A four-state model of the dipole moment μ_z of SiF₂, bounded by hand

SiF₂ lies in the yz plane, with z pointing from Si along the bisector of its two equal bonds. It has Si–F = 1.63 Å and ∠FSiF = 100°. Take the Coulomb Hamiltonian Ĥ of 18 electrons (14 more are frozen) in 11 orbitals: 5a₁² 3b₂² 6a₁² 4b₂² 7a₁² 2b₁² 1a₂² 5b₂² 8a₁² of Hartree–Fock (RHF) in cc-pVDZ, and the lowest 2 of the 3 virtual combinations closest to the STO-3G space. A is the dipole moment μ_z, Σqz over all charges q, about the centre of nuclear charge (in D).

Keep only the RHF determinant Φ and the normalized parts 8a₁² → 3b₁² of ĤΦ, 2b₁ → 3b₁ of AΦ and 8a₁² → 6b₂² of ĤΦ. In that order, rounding defines a finite model. With rows separated by semicolons, the energy above Φ's, in 0.01 Eh, is
H = [0, 7, 0, 7; 7, 54, −1, 2; 0, −1, 55, 0; 7, 2, 0, 99],
and A = −1.661 + 0.1B, with
B = [0, 0, 15, 0; 0, −45, 0, 0; 15, 0, 44, 0; 0, 0, 0, −39].
Enclose ⟨B⟩ in the lowest eigenvector ψ of H, whose eigenvalue is E₀. Bounds are rounded outwards.

The bounds on s² and 2sΔ, and the second proof's energy U, are rounded up before they are used. Widths and the percentage come from the printed numbers.

Without its first row and column, H has Gershgorin discs that start at 54 − 1 − 2 = 51, 55 − 1 = 54 and 99 − 2 = 97. By interlacing, its second eigenvalue is at least β = 51. The discs of B give −45 ≤ B ≤ 59. A trial vector with mean energy U and variance σ² is within an angle of ψ whose sine s obeys s² ≤ σ²/(σ² + (β − U)²). If B has mean b and variance Δ² in it, splitting ψ along and across it gives b − 2sΔ − s²(b + 45) ≤ ⟨B⟩ ≤ b + 2sΔ + s²(59 − b).

Φ itself has U = b = 0, σ² = 7² + 7² = 98 and Δ² = 15² = 225. So s² ≤ 98/(98 + 51²) ≈ 0.0364, 2sΔ ≤ 5.73, and ⟨B⟩ lies in [−8, 8].

First-order perturbation theory gives (1, −7/54, 0/55, −7/99), and 20 times that rounds to v = (20, −3, 0, −1). Then v·v = 410, Hv = (−28, −24, 3, 35) and Bv = (0, 135, 300, 39), so U = −523/410 ≈ −1.27561, σ² = 2594/410 − U² ≈ 4.6996, b = −444/410 ≈ −1.083 and Δ² = 109746/410 − b² ≈ 266.5. So s² ≤ 4.6996/(4.6996 + 52.276²) ≈ 0.00172, 2sΔ ≤ 1.36, and ⟨B⟩ lies in [−2.6, 0.4].

Correcting each entry but the first by its residual over H_ii − U gives (20, −3 + 27.8/55.3, −3/56.3, −1 − 33.7/100.3), and 5 times that rounds to v = (100, −12, 0, −7). Then v·v = 10193, Hv = (−133, 38, 12, −17) and Bv = (0, 540, 1500, 273), so U = −13637/10193 ≈ −1.337879, σ² = 19566/10193 − U² ≈ 0.12963, b = −8391/10193 ≈ −0.823 and Δ² = 2616129/10193 − b² ≈ 256.0. So s² ≤ 0.12963/(0.12963 + 52.338²) ≈ 4.74×10⁻⁵, 2sΔ ≤ 0.221, and ⟨B⟩ lies in [−1.05, −0.59].

A second proof needs no gap. If H + λB − L is positive, its mean in ψ gives λ⟨B⟩ ≥ L − E₀ ≥ L − U, with U = −1.3378 from the last v. Each L is just under the lowest eigenvalue of H + λB, found numerically, at the best of 12 round λ of each sign. For λ = 0.02 and L = −1.3599 that matrix is [1.3599, 7, 0.3, 7; 7, 54.4599, −1, 2; 0.3, −1, 57.2399, 0; 7, 2, 0, 99.5799]. Eliminating from the last row up, exactly but shown rounded, leaves [0.86783, 6.85941, 0.3; 6.85941, 54.41973, −1; 0.3, −1, 57.2399], then [0.86626, 6.86465; 6.86465, 54.40226], and finally 0.86626 − 6.86465²/54.40226 ≈ 6×10⁻⁵. All pivots are positive, so ⟨B⟩ ≥ (−1.3599 + 1.3378)/0.02 = −1.105.

For λ = −0.02 and L = −1.3233 that matrix is [1.3233, 7, −0.3, 7; 7, 56.2233, −1, 2; −0.3, −1, 55.4433, 0; 7, 2, 0, 101.1033]. Eliminating from the last row up, exactly but shown rounded, leaves [0.83865, 6.86153, −0.3; 6.86153, 56.18374, −1; −0.3, −1, 55.4433], then [0.83702, 6.85612; 6.85612, 56.1657], and finally 0.83702 − 6.85612²/56.1657 ≈ 0.0001. All pivots are positive, so ⟨B⟩ ≤ (−1.3233 + 1.3378)/(−0.02) = −0.725.

The second proof's interval is 1.2 times narrower than the first proof's best. Together they put ⟨B⟩ in [−1.05, −0.725], and this model's ⟨A⟩ in [−1.766, −1.7335] D. Diagonalization (uncertified) gives E₀ = −1.3397, a second eigenvalue of 53.9 against β = 51, and ⟨B⟩ = −0.917, of whose size the width is 35%. With all ¹A₁ states of these orbitals, ⟨A⟩ would be −1.61; the bounds cover neither the truncation nor the rounding.